An exciton on an ionized acceptor in a trap: bounding the mean distance of particle 2 from particle 3 from both sides by a moment bootstrap

Particles 1 and 2 move with masses 1 and 4 and charges −1 and 1, around a fixed particle 3 of charge −1. The distances of 1 and 2 from 3 are a and b, and from each other u. Throughout, ∇² stands for Σ∇ᵢ²/mᵢ and ∇f·∇g for Σ∇ᵢf·∇ᵢg/mᵢ, summed over the moving particles. Harmonic traps of frequencies 0.4 and 0.1 pull 1 and 2 towards 3. E is the ground-state energy. In units with ħ = 1, in which the Coulomb energy of unit charges at unit distance is 1,
  H = −∇²/2 + V, with V = 1/a − 1/b − 1/u + 2a²/25 + b²/50.
Take it as known from a trial state that E ≤ −1.3936. The trial state's other means are not bounds, however. The task is to bound the mean distance of particle 2 from particle 3 in the exact state, without a basis set.

The configurations are |a − b| ≤ u ≤ a + b. The cosines of the triangle's angles at 1, 2 and 3 are c₁ = (a² + u² − b²)/(2au), c₂ = (b² + u² − a²)/(2bu) and c = (a² + b² − u²)/(2ab). The lowest state is unique and has no nodes, so it is a function of a, b and u. With Δ = ∇²,
  |∇a|² = 1, |∇b|² = 1/4, |∇u|² = 5/4, ∇a·∇b = 0, ∇a·∇u = c₁, ∇b·∇u = c₂/4, Δa = 2/a, Δb = 1/(2b), Δu = 5/(2u).
The quantity to bound is the mean of O = b. In the trial state, which comes from a large variational calculation, this mean is about 0.37 (computed).

Let ψ be the lowest state, ⟨X⟩ the mean of X with weight |ψ|², and g = ∇ ln ψ. For any function f, ⟨f(H − E)⟩ = 0, which after integrating by parts reads
  ⟨f|g|²/2 + f(V − E) − Δf/4⟩ = 0.
For any vector field Y, integrating by parts gives
  ⟨Y·g + div Y/2⟩ = 0,
where div(h∇v) = ∇h·∇v + hΔv. Here Y and ∇f must stay bounded near the charges, have no jumps, and grow at most like a power, so that no boundary term is left. The bootstrap keeps a few of these identities, forgets that they come from a wave function, and allows any probability distribution of the configuration and of g that satisfies them. The bound is the most extreme mean of any allowed distribution. An identity that this distribution already satisfies can't improve it alone. One that it violates may not either, if other distributions tie with it. To prove a bound, add the identities with multipliers, so that f and Y become sums, and κ multiplies the virial theorem, ⟨|g|²/2 − V′/2⟩ = 0, where V′ is the derivative of V with respect to a dilation, which multiplies each term by its degree in length. Completing the square in g gives
  ⟨f(V − E) − κV′/2 − Δf/4 + div Y/2 − |Y|²/(2(f + κ))⟩ ≤ 0, provided that f ≥ 0 and f + κ ≥ 0.
As f ≥ 0, this stays true with E raised to −1.3936. Call the function in these brackets U. Then if O + U ≥ C everywhere, ⟨O⟩ ≥ C, and if O − U ≤ C everywhere, ⟨O⟩ ≤ C. “Proved” means that this was verified rigorously for all configurations by Bernstein subdivision. Proved bounds are rounded outwards. Limits are for ε → 0⁺, and a vanishing probability can still add to a mean that is large there. The distributions are rounded, so they meet even the kept identities only to within about 3% of their terms.

Each round scans a list of 26 simple identities (27 for the upper bound) for single additions, taking each f with its matching Y. It also looks for groups, by adding all the identities up to some degree and, if they gain, dropping the least useful in turn. It sets aside additions that gain too little, are numerically doubtful, or would bring more than 8 new identities or 18 in all. Of the rest it keeps the one with the largest estimate of ln(old gap/new gap)/(n + 1), even if another has a better bound. Here n is the number of identities added, and the gap is to the trial state's mean of O. Any other additions shown are picked afterwards, and only if their bounds are worse and don't nearly tie. The tests on the distributions also come afterwards, and play no part in the choice.

First the lower bound. Start with (1), (2), (3) and (4):
  (1) f = 1: ⟨|g|²⟩/2 + ⟨1/a⟩ − ⟨1/b⟩ − ⟨1/u⟩ + 2⟨a²⟩/25 + ⟨b²⟩/50 − E = 0.
  (2) Y = ∇a: ⟨∇a·g⟩ + ⟨1/a⟩ = 0.
  (3) Y = ∇b: ⟨∇b·g⟩ + ⟨1/b⟩/4 = 0.
  (4) Y = ∇u: ⟨∇u·g⟩ + 5⟨1/u⟩/4 = 0.
With f = 0.025 and Y = −0.005∇a + 0.17∇b + 0.02∇u, ⟨O⟩ ≥ 0.13 is proved.
The allowed distribution with the smallest ⟨O⟩ is about this one (computed), which no wave function has:
  probability 1 at a = 1.7, b = 0.132, u = 1.832 (in line on opposite sides of 3), with g = 0.2∇a − 6.8∇b − 0.8∇u
  probability 1.4ε at a = 1 + ε, b = 1, u = ε (particles 1 and 2 together), with g = 0.2∇a − 6.8∇b − 0.8∇u

Round 1. Some of the candidate identities, tested on this distribution with E = −1.3936:
  (5) f = u: ⟨u|g|²⟩/2 − 5⟨1/u⟩/8 − 1 + ⟨u/a⟩ − ⟨u/b⟩ + 2⟨a²u⟩/25 + ⟨b²u⟩/50 − E⟨u⟩ = 0.
    Here the left side is 13.6 − 1.2 − 1.0 + 1.1 − 13.9 + 0.4 + 0.0006 + 2.6 ≈ 1.6.
  (6) Y = u∇b: ⟨u∇b·g⟩ + ⟨u/b⟩/4 + ⟨c₂⟩/8 = 0.
    Here the left side is −3.48 + 3.47 + 0.13 ≈ 0.12.
  (7) Y = u∇u: ⟨u∇u·g⟩ + 15/8 = 0.
    Here the left side is −4.58 + 1.88 ≈ −2.70.
  (8) f = b: ⟨b|g|²⟩/2 − ⟨1/b⟩/8 − 1 + ⟨b/a⟩ − ⟨b/u⟩ + 2⟨a²b⟩/25 + ⟨b³⟩/50 − E⟨b⟩ = 0.
    Here the left side is 0.98 − 0.95 − 1.00 + 0.08 − 1.47 + 0.03 + 0.00005 + 0.18 ≈ −2.15.
  (9) Y = b∇b: ⟨b∇b·g⟩ + 3/8 = 0.
    Here the left side is −0.251 + 0.375 ≈ 0.124.
  (10) Y = a∇a: ⟨a∇a·g⟩ + 3/2 = 0.
    Here the left side is −1.02 + 1.50 ≈ 0.48.
  (11) Y = a∇u: ⟨a∇u·g⟩ + 5⟨a/u⟩/4 + ⟨c₁⟩/2 = 0.
    Here the left side is −4.25 + 2.91 + 0.50 ≈ −0.84.
  (12) The virial theorem, from ⟨[H, G]⟩ = 0 for the generator G of dilations: ⟨|g|²⟩/2 + ⟨1/a⟩/2 − ⟨1/b⟩/2 − ⟨1/u⟩/2 − 2⟨a²⟩/25 − ⟨b²⟩/50 = 0.
    Here the left side is 7.40 + 0.29 − 3.79 − 0.97 − 0.23 − 0.0003 ≈ 2.70.
Adding identities to those kept so far would give (computed):
  (5), (6), (7), (8), (9), (10), (11) and (12): ⟨O⟩ ≥ 0.274
  (12): ⟨O⟩ ≥ 0.161
  (6): no gain (meaning under about 1% of what is left to gain)
Keep (5), (6), (7), (8), (9), (10), (11) and (12). Leaving one of them out would give, for example (computed):
  (5), (6), (7), (8), (9), (10) and (11) alone: ⟨O⟩ ≥ 0.239
  (5), (6), (7), (8), (9), (10) and (12) alone: ⟨O⟩ ≥ 0.199
With f = 0.028 + 0.05b + 0.04u, Y = (0.07a − 0.068)∇a + (0.3 + 0.7b + 0.2u)∇b + (0.09 + 0.04a − 0.06u)∇u and κ = 0.08, ⟨O⟩ ≥ 0.27 is proved.
The allowed distribution with the smallest ⟨O⟩ is about this one (computed), which no wave function has:
  probability 0.764 at a = 2.658, b = 0.24, u = 2.642 (84° apart as seen from 3), with g = −0.52∇a − 4.42∇b − 0.17∇u
  probability 0.19 at a = 1.35, b = 0.168, u = 1.518 (in line on opposite sides of 3), with g = −0.15∇a − 4.07∇b − 0.3∇u
  probability 0.034 at a = 0.24, b = 0.36, u = 0.12 (in line on the same side of 3), with g = 0.39∇a − 4.4∇b − 0.71∇u
  probability 0.012 at a = 3.7, b = 3.92, u = 0.22 (in line on the same side of 3), with g = −0.61∇a − 9.87∇b − 0.72∇u
  probability 0.1ε² at a = ε + ε², b = ε², u = ε (both at 3, in line on the same side of 3), with g = 0.63∇a − 2.78∇b − 0.833∇u

Round 2. Some of the candidate identities, tested on this distribution with E = −1.3936:
  (13) f = a: ⟨a|g|²⟩/2 − ⟨1/a⟩/2 + 1 − ⟨a/b⟩ − ⟨a/u⟩ + 2⟨a³⟩/25 + ⟨ab²⟩/50 − E⟨a⟩ = 0.
    Here the left side is 6.7 − 0.3 + 1.0 − 10.0 − 1.2 + 1.2 + 0.02 + 3.3 ≈ 0.7.
  (14) Y = a∇b: ⟨a∇b·g⟩ + ⟨a/b⟩/4 = 0.
    Here the left side is −2.65 + 2.51 ≈ −0.14.
  (15) Y = au∇a: ⟨au∇a·g⟩ + 3⟨u⟩/2 + ⟨ac₁⟩/2 = 0.
    Here the left side is −3.87 + 3.47 + 1.11 ≈ 0.71.
  (16) Y = u²∇u: ⟨u²∇u·g⟩ + 5⟨u⟩/2 = 0.
    Here the left side is −4.45 + 5.78 ≈ 1.33.
Adding identities to those kept so far would give (computed):
  (13) and (14): ⟨O⟩ ≥ 0.283
  (15): ⟨O⟩ ≥ 0.290
  (16): ⟨O⟩ ≥ 0.289
Keep (15). With f = 0.006 + 0.034b + 0.127u, Y = (−0.027 + 0.006a + 0.05au)∇a + (0.3 + 0.6b + 0.56u)∇b + (0.124 + 0.04a − 0.054u)∇u and κ = 0.12, ⟨O⟩ ≥ 0.287 is proved.
The allowed distribution with the smallest ⟨O⟩ is about this one (computed), which no wave function has:
  probability 0.529 at a = 1.32, b = 0.198, u = 1.398 (109° apart as seen from 3), with g = −0.24∇a − 3.87∇b − 0.33∇u
  probability 0.42 at a = 2.886, b = 0.286, u = 2.84 (78° apart as seen from 3), with g = −0.81∇a − 4.15∇b − 0.17∇u
  probability 0.041 at a = 0.419, b = 0.564, u = 0.145 (in line on the same side of 3), with g = 0.13∇a − 4.4∇b − 0.81∇u
  probability 0.01 at a = 4.2, b = 4.4, u = 0.2 (in line on the same side of 3), with g = −0.13∇a − 10.1∇b − 0.93∇u

Round 3. Some of the candidate identities, tested on this distribution with E = −1.3936:
  (13) as above.
    Here the left side is 5.42 − 0.32 + 1.00 − 7.80 − 1.25 + 0.96 + 0.02 + 2.74 ≈ 0.77.
  (17) Y = u∇a: ⟨u∇a·g⟩ + ⟨u/a⟩ + ⟨c₁⟩/2 = 0.
    Here the left side is −1.58 + 0.99 + 0.45 ≈ −0.14.
  (18) Y = au∇u: ⟨au∇u·g⟩ + 15⟨a⟩/8 + ⟨uc₁⟩/2 = 0.
    Here the left side is −4.21 + 3.69 + 0.96 ≈ 0.44.
  (19) Y = a²∇a: ⟨a²∇a·g⟩ + 2⟨a⟩ = 0.
    Here the left side is −3.80 + 3.94 ≈ 0.14.
Adding identities to those kept so far would give (computed):
  (18): ⟨O⟩ ≥ 0.293
  (19): ⟨O⟩ ≥ 0.292
  (13) and (17): ⟨O⟩ ≥ 0.328
Keep (13) and (17). Leaving one of them out would give, for example (computed):
  (13) alone: ⟨O⟩ ≥ 0.310
  (17) alone: ⟨O⟩ ≥ 0.298
With f = 0.037 + 0.055a + 0.035b + 0.3u, Y = (−0.082 + 0.28a − 0.26u + 0.14au)∇a + (0.61 + 0.9b + 1.43u)∇b + (0.262 + 0.08a − 0.08u)∇u and κ = 0.2, ⟨O⟩ ≥ 0.325 is proved.
One more round was tried, but did not end in a better proved bound.

Now the upper bound. Start with (1), (2), (3) and (4).
With f = 3.7 and Y = 15∇b + 3∇u, ⟨O⟩ ≤ 7.4 is proved.
The allowed distribution with the largest ⟨O⟩ is about this one (computed), which no wave function has:
  probability 0.84 at a = 1.8, b = 7, u = 8.8 (in line on opposite sides of 3), with g = −4.05∇b − 0.81∇u
  probability 0.16 at a = 2, b = 7, u = 5 (in line on the same side of 3), with g = −4.05∇b − 0.81∇u
  probability 4.7ε at a = 1 + ε, b = ε, u = 1 (particle 2 at 3, in line on the same side of 3), with g = −4.05∇b − 0.81∇u
  probability 1.5ε at a = 1 + ε, b = 1, u = ε (particles 1 and 2 together), with g = −4.05∇b − 0.81∇u

Round 1. Some of the candidate identities, tested on this distribution with E = −1.3936:
  (8) as above.
    Here the left side is 23.0 − 0.6 − 1.0 + 3.8 − 2.4 + 1.9 + 6.9 + 9.8 ≈ 41.4.
  (20) Y = b∇a: ⟨b∇a·g⟩ + ⟨b/a⟩ = 0.
    Here the left side is −3.86 + 3.83 ≈ −0.03.
  (12) as above.
    Here the left side is 3.28 + 0.27 − 2.42 − 0.81 − 0.27 − 0.98 ≈ −0.93.
  (21) Y = b∇u: ⟨b∇u·g⟩ + 5⟨b/u⟩/4 + ⟨c₂⟩/8 = 0.
    Here the left side is −14.2 + 3.0 + 0.1 ≈ −11.1.
  (14) as above.
    Here the left side is −2.23 + 1.24 ≈ −0.99.
  (13) as above.
    Here the left side is 6.01 − 0.27 + 1.00 − 4.96 − 1.74 + 0.49 + 1.80 + 2.55 ≈ 4.88.
  (10) as above.
    Here the left side is −0.97 + 1.50 ≈ 0.53.
  (11) as above.
    Here the left side is −3.71 + 2.17 + 0.34 ≈ −1.20.
Adding identities to those kept so far would give (computed):
  (20): no gain
  (12): ⟨O⟩ ≤ 6.5
  (8) and (21): ⟨O⟩ ≤ 0.6
  (14): no gain
  (10), (11), (13) and (14): ⟨O⟩ ≤ 6.7
Keep (8) and (21). Leaving one of them out would give, for example (computed):
  (8) alone: no gain
  (21) alone: no gain
With f = 0.008 + 0.53b and Y = −0.008∇a + 0.45∇b + (0.007 + 0.43b)∇u, ⟨O⟩ ≤ 0.6 is proved.
The allowed distribution with the largest ⟨O⟩ is about this one (computed), which no wave function has:
  probability 0.53 at a = 1.8, b = 0.99, u = 2.79 (in line on opposite sides of 3), with g = 0.015∇a − 0.845∇b − 0.812∇u
  probability 0.47 at a = 1.79, b = 0.144, u = 1.934 (in line on opposite sides of 3), with g = 0.095∇a − 5.34∇b − 0.82∇u
  probability 0.8ε at a = 0.02, b = 0.02 + ε, u = ε (particles 1 and 2 together), with g = 0.43∇a − 24.2∇b − 0.84∇u
  probability 0.2ε² at a = ε², b = ε + ε², u = ε (both at 3, in line on the same side of 3), with g = ∇a − 56.3∇b − 0.88∇u
  probability 0.13ε at a = 2.3, b = 2.3 + ε, u = ε (particles 1 and 2 together), with g = 0.0065∇a − 0.367∇b − 0.812∇u

Round 2. Some of the candidate identities, tested on this distribution with E = −1.3936:
  (7) as above.
    Here the left side is −3.85 + 1.88 ≈ −1.97.
  (6) as above.
    Here the left side is −2.01 + 1.95 + 0.13 ≈ 0.07.
  (13) as above.
    Here the left side is 4.84 − 0.38 + 1.00 − 6.81 − 1.09 + 0.46 + 0.02 + 2.50 ≈ 0.54.
  (11) as above.
    Here the left side is −3.06 + 1.36 + 0.50 ≈ −1.20.
  (10) as above.
    Here the left side is −1.37 + 1.50 ≈ 0.13.
  (20) as above.
    Here the left side is −0.467 + 0.329 ≈ −0.138.
Adding identities to those kept so far would give (computed):
  (7): ⟨O⟩ ≤ 0.584
  (11): ⟨O⟩ ≤ 0.587
  (6), (7), (10), (11) and (13): ⟨O⟩ ≤ 0.506
  (20): no gain
Keep (6), (7), (10), (11) and (13). Leaving one of them out would give, for example (computed):
  (6), (7), (11) and (13) alone: ⟨O⟩ ≤ 0.558
  (6), (7), (10) and (13) alone: ⟨O⟩ ≤ 0.523
With f = 0.242 + 0.05a + 0.42b and Y = (0.24a − 0.217)∇a + (1.18 + 0.28u)∇b + (0.195 + 0.07a + 0.33b − 0.15u)∇u, ⟨O⟩ ≤ 0.51 is proved.
The allowed distribution with the largest ⟨O⟩ is about this one (computed), which no wave function has:
  probability 0.568 at a = 1.65, b = 0.31, u = 1.86 (129° apart as seen from 3), with g = −0.39∇a − 3.74∇b − 0.29∇u
  probability 0.29 at a = 2.775, b = 0.195, u = 2.58 (in line on the same side of 3), with g = −0.97∇a − 4.11∇b − 0.14∇u
  probability 0.091 at a = 1.4, b = 2.12, u = 0.72 (in line on the same side of 3), with g = −0.099∇a − 1.15∇b − 0.736∇u
  probability 0.043 at a = 1.7, b = 1.9, u = 3.6 (in line on opposite sides of 3), with g = −0.17∇a − 1.94∇b − 0.36∇u
  probability 0.005 at a = 0.1, b = 0.02, u = 0.12 (in line on opposite sides of 3), with g = 0.76∇a − 4.75∇b − 0.75∇u
  probability 0.003 at a = 0.056, b = 0.071, u = 0.015 (in line on the same side of 3), with g = 0.74∇a − 4.31∇b − 0.8∇u
  probability 0.026ε² at a = ε², b = ε + ε², u = ε (both at 3, in line on the same side of 3), with g = 0.9∇a − 4.88∇b − 0.81∇u

Round 3. Some of the candidate identities, tested on this distribution with E = −1.3936:
  (18) as above.
    Here the left side is −3.12 + 3.64 + 0.94 ≈ 1.46.
  (20) as above.
    Here the left side is −0.102 + 0.318 ≈ 0.216.
  (12) as above.
    Here the left side is 2.12 + 0.33 − 1.84 − 0.40 − 0.33 − 0.01 ≈ −0.13.
  (16) as above.
    Here the left side is −3.69 + 5.06 ≈ 1.37.
Adding identities to those kept so far would give (computed):
  (18): ⟨O⟩ ≤ 0.479
  (20): ⟨O⟩ ≤ 0.499
  (12): ⟨O⟩ ≤ 0.503
  (16): ⟨O⟩ ≤ 0.486
Keep (18). With f = 0.321 + 0.09a + 0.396b and Y = (0.33a − 0.27)∇a + (1.54 + 0.4u)∇b + (0.27 + 0.08a + 0.32b − 0.25u + 0.03au)∇u, ⟨O⟩ ≤ 0.483 is proved.

Round 4. Some of the candidate identities:
  (22) f = u²: ⟨u²|g|²⟩/2 − 15/8 + ⟨u²/a⟩ − ⟨u²/b⟩ − ⟨u⟩ + 2⟨a²u²⟩/25 + ⟨b²u²⟩/50 − E⟨u²⟩ = 0.
  (23) Y = a²∇b: ⟨a²∇b·g⟩ + ⟨a²/b⟩/4 = 0.
Adding identities to those kept so far would give (computed):
  (14): ⟨O⟩ ≤ 0.471
  (16), (19), (22) and (23): ⟨O⟩ ≤ 0.448
  (12): ⟨O⟩ ≤ 0.478
Keep (16), (19), (22) and (23). Leaving one of them out would give, for example (computed):
  (16), (19) and (22) alone: ⟨O⟩ ≤ 0.477
  (16), (22) and (23) alone: ⟨O⟩ ≤ 0.457
With f = 0.373 + 0.19a + 0.342b + 0.03u² and Y = (−0.25 + 0.3a + 0.09a²)∇a + (1.76 + 0.69u + 0.15a²)∇b + (0.3 + 0.1a + 0.36b − 0.276u − 0.02au + 0.06u²)∇u, ⟨O⟩ ≤ 0.451 is proved.

Together, 0.325 ≤ ⟨O⟩ ≤ 0.451.